A one-dimensional cluster A₂BC with contact forces

The real line holds two bosons A of mass 1, one particle B of mass 4 and one particle C of mass 1. H = Σpᵢ²/2mᵢ + Σgᵢⱼδ(xᵢ − xⱼ) over six pairs (ħ = 1), where g(AA) = −4, g(AB) = −3, g(AC) = −4 and g(BC) = 2. Is A₂BC stable, and where is the bottom E of its spectrum?

Decimal bounds, including those on the margin of stability, are rounded outwards (lower ones down, upper ones up). Percentages come from the printed bounds.

A pair of reduced mass μ has the cusp exp(−κ|x|), with κ = −μg: κ(AA) = 4 × 1/2 = 2, κ(AB) = 3 × 4/5 = 12/5, κ(AC) = 4 × 1/2 = 2 and κ(BC) = −2 × 4/5 = −8/5. So A₂ is bound at −½ × 2 × 4 = −4, AB is bound at −½ × 12/5 × 3 = −18/5 and AC is bound at −½ × 2 × 4 = −4.

Hall–Post: the internal kinetic energy is the sum of the pairs' relative ones with weights (mᵢ + mⱼ)/7, and each weight divides that pair's energy. Dropping the BC repulsion leaves E ≥ −4/(2/7) − 2 × (18/5)/(5/7) − 2 × 4/(2/7) = −1302/25 = −52.0800.

Barta: E is at least the least Hψ/ψ of any positive ψ. The product ψ of the six cusps cancels every δ, and decays in each gap at the rate a = Σκ of the pairs spanning it. With vᵢ = −∂ᵢ ln ψ/mᵢ, the six orderings up to reflection have
ordering | a | v | Hψ/ψ = −Σ½mv² | probability
AABC | 32/5, 44/5, 12/5 | −32/5, −12/5, 8/5, 12/5 | −512/25 − 72/25 − 128/25 − 72/25 = −784/25 | 16/149
AACB | 32/5, 44/5, 16/5 | −32/5, −12/5, 28/5, 4/5 | −512/25 − 72/25 − 392/25 − 32/25 = −1008/25 | 12/149
ABAC | 32/5, 24/5, 12/5 | −32/5, 2/5, 12/5, 12/5 | −512/25 − 8/25 − 72/25 − 72/25 = −664/25 | 88/447
ABCA | 32/5, 24/5, 32/5 | −32/5, 2/5, −8/5, 32/5 | −512/25 − 8/25 − 32/25 − 512/25 = −1064/25 | 11/149
ACAB | 32/5, 24/5, 16/5 | −32/5, 8/5, 8/5, 4/5 | −512/25 − 32/25 − 32/25 − 32/25 = −608/25 | 22/149
BAAC | 16/5, 24/5, 12/5 | −4/5, −8/5, 12/5, 12/5 | −32/25 − 32/25 − 72/25 − 72/25 = −208/25 | 176/447
The least value, in ABCA, proves E ≥ −1064/25 = −42.5600. The probabilities go as 1/Πa, and averaging gives E ≤ −3256/149 ≤ −21.8523.

The v need not be a gradient. Squaring ∂ᵢ + mᵢvᵢ proves E ≥ −max Σ½mv² whenever the separation speeds of two neighbours, before and after their exchange, add up to at least −2g: 8 for AA, 6 for AB, 8 for AC and −4 for BC. The optimum rounds to this, with v reversed and negated in mirror images.
ordering | v | Σ½mv²
AABC | −5.97, −1.97, 1.54, 1.76 | 26.0529
AACB | −5.26, −1.26, 4.68, 0.46 | 26.002
ABAC | −5.56, −0.18, 2.31, 3.96 | 26.03045
ABCA | −5.08, 0.45, −1.55, 4.8 | 26.02945
ACAB | −6.34, −0.97, 1.09, 1.56 | 26.0295
BAAC | −1.78, −1.16, 2.84, 5.47 | 26.00285
In ABAC, for instance, AB has 5.38 + 0.62 = 6 with BAAC, BA has 2.49 + 3.51 = 6 with AABC and AC has 1.65 + 6.35 = 8 with ABCA. Hence E ≥ −26.0529.

For an upper bound, let the rate in a gap depend freely on the two groups that it separates: a = 5.9 for A–ABC, 4.9 for B–A₂C, 3.7 for C–A₂B, 8.4 for A₂–BC and 6 for AB–AC.
ordering | probability | v | Σ½mv² | contacts Σga
AABC | 0.1476 | −5.9, −2.5, 1.175, 3.7 | 30.14 | −23.6 − 25.2 + 7.4 = −41.4
AACB | 0.1114 | −5.9, −2.5, 3.5, 1.225 | 29.66 | −23.6 − 33.6 + 9.8 = −47.4
ABAC | 0.2066 | −5.9, −0.025, 2.3, 3.7 | 26.90 | −17.7 − 18 − 14.8 = −50.5
ABCA | 0.1296 | −5.9, −0.025, 0.1, 5.9 | 34.82 | −17.7 + 12 − 23.6 = −29.3
ACAB | 0.1560 | −5.9, −0.1, 1.1, 1.225 | 21.02 | −23.6 − 24 − 14.7 = −62.3
BAAC | 0.2488 | −1.225, −1.1, 2.3, 3.7 | 13.10 | −14.7 − 24 − 14.8 = −53.5
The unrounded entries give E ≤ −24.2942, and sums of 3, 8 and 24 such functions, with identical particles told apart and then symmetrized, give −24.6513, −24.8023 and −24.8527 (0.92 s).

Against E ≤ −24.8527, relative gaps are 110% for Hall–Post, 71% for Barta and 4.7% for the unrounded v, whose bound is −26.0249 (9 ms). Dropping the BC repulsion lowers that to −29.426. Uncertified, the optimum's multipliers (and the trial state) give probability 0.208 (0.219) to ABAC, 0.162 (0.214) to BAAC and 0.164 (0.163) to AABC, the trial state's three likeliest orderings, while ⟨δ⟩ is 3.14 (3.08) for AA, 3.32 (3.27) for AB, 2.72 (2.65) for AC and 1.14 (1.68) for BC.

The same bound on the fragments gives thresholds of −16 for B + A₂C, at least −15.2081 for C + A₂B, −38/5 for AB + AC, at least −7.4456 for A + ABC and −4 for A₂ + BC. So A₂BC is stable, by at least 8.8527 and at most 10.0249, against B + A₂C.